16 particles with the Riesz repulsion 1/r⁹ in a periodic 3D cell

16 identical classical particles lie in a periodic cell of volume 16, which is the primitive cell of a bcc lattice. They and their images interact by v(r) = 1/r⁹. Enclose e₀, the least value of the energy per particle e.

Bounds, including the one on the difference from the infinite crystal, are rounded outwards (lower ones down, upper ones up). Gaps come from the printed bounds.

The edges are 2.749, 2.749, 2.749, and the wave exp(2πik·x) with indices (n₁ n₂ n₃) has k² = q/5.04, where q = n₁² + n₂² + n₃² + n₁n₂ + n₁n₃ + n₂n₃. Take Ewald's split v = s + w with s = ∫ exp(−τr²) τ^(7/2) dτ/Γ(9/2) over τ > π, and let a hat denote the Fourier transform. Then e = b + ½ Σ s(r) + ½ Σ m ŵ(k). The first sum is over a particle's partners and images, averaged over particles, and the second over k ≠ 0, with m = |Σ exp(2πik·x)|²/256. The constant is b = [ŵ(0) − w(0)]/2 = 0.8246272. Both sums are nonnegative, so e₀ ≥ 0.82.

A Bravais lattice fits if its reciprocal basis has integer indices with determinant ±16. The best found are:
basis | q | first three r (partners) | ½ Σ s | ½ Σ m ŵ | e, at most
(1 1 1) (1 −3 1) (1 1 −3) | 6, 6, 6 | 1.122 (12), 1.587 (6), 1.944 (24) | 1.154477 | 0.229287 | 2.208392
(2 1 −1) (1 1 −3) (1 −3 1) | 5, 6, 6 | 1.012 (4), 1.122 (2), 1.255 (4) | 1.606 | 0.257 | 2.688
(2 −1 −2) (1 2 −2) (1 0 2) | 5, 5, 7 | 0.946 (2), 1.064 (2), 1.136 (2) | 1.979 | 0.278 | 3.082
(0 2 −2) (1 0 2) (3 −2 0) | 4, 7, 7 | 0.972 (4), 1.122 (2), 1.255 (4) | 2.237 | 0.315 | 3.38
None of 304 numerical descents beats the first.

Following Delsarte and Yudin, move a function g(x) = Σ g_k cos(2πk·x)/16 from the first sum to the second. Both stay nonnegative if g lies below s summed over images and g_k ≥ −ŵ(k), and the bound rises by [g₀ − g(0)]/2. Linear programs find g, and Taylor bounds on boxes prove the inequality. Gaps are relative to the 1.38 between b and the upper bound. Unused waves have g_k = 0, so their ½ Σ m ŵ is dropped, which is listed for the best trial on the same scale. The relaxed (dual) optimum can give an unused wave an impossible m ≤ −0.002, and the first with k² < 5.5 is named.
q up to | waves | lower bound | gap | dropped | violated | seconds
1 | 12 | 0.94 | 92% | 17% | m(1 1 −1) = −0.63 | 0.1
3 | 42 | 1.687 | 38% | 17% | m(2 0 0) = −0.20 | 0.3
6 | 86 | 2.069 | 10% | 2.6% | m(3 0 0) = −0.075 | 0.2
12 | 248 | 2.208072 | 0.023% | under 0.1% | – | 0.2 (second of two passes)
18 | 458 | 2.208374 | 0.0013% | under 0.1% | – | 0.1
So 2.208374 ≤ e₀ ≤ 2.208392. The smallest gaps also reflect the solver's tolerance, which tightens from row to row.

Some waves of the best certificate, with m averaged over those related by symmetry (uncertified; 0 means zero within the solvers' tolerance):
indices | number | q | k | ŵ | ŵ + g_k | m, relaxed | m, trial
(1 0 0) | 12 | 1 | 0.445 | 2.08 | 5.95 | 0 | 0
(1 1 −1) | 6 | 2 | 0.630 | 0.935 | 2.67 | 0 | 0
(2 0 −1) | 24 | 3 | 0.772 | 0.434 | 0.969 | 0 | 0
(2 0 0) | 12 | 4 | 0.891 | 0.206 | 0.288 | 0 | 0
(2 1 −1) | 24 | 5 | 0.996 | 0.0993 | 5.0×10⁻⁵ | 0 | 0
(3 −1 −1) | 8 | 6 | 1.091 | 0.0484 | 0 | 1 | 1
(3 0 −1) | 48 | 7 | 1.179 | 0.0238 | 1.0×10⁻⁵ | 0 | 0
(2 2 −2) | 6 | 8 | 1.260 | 0.0118 | 0 | 1 | 1
(3 0 0) | 12 | 9 | 1.336 | 0.00588 | 0.022 | 0 | 0

The infinite fcc crystal has e = 2.2083911. The trial matches that, and nothing in this cell is more than 1.8×10⁻⁵ lower.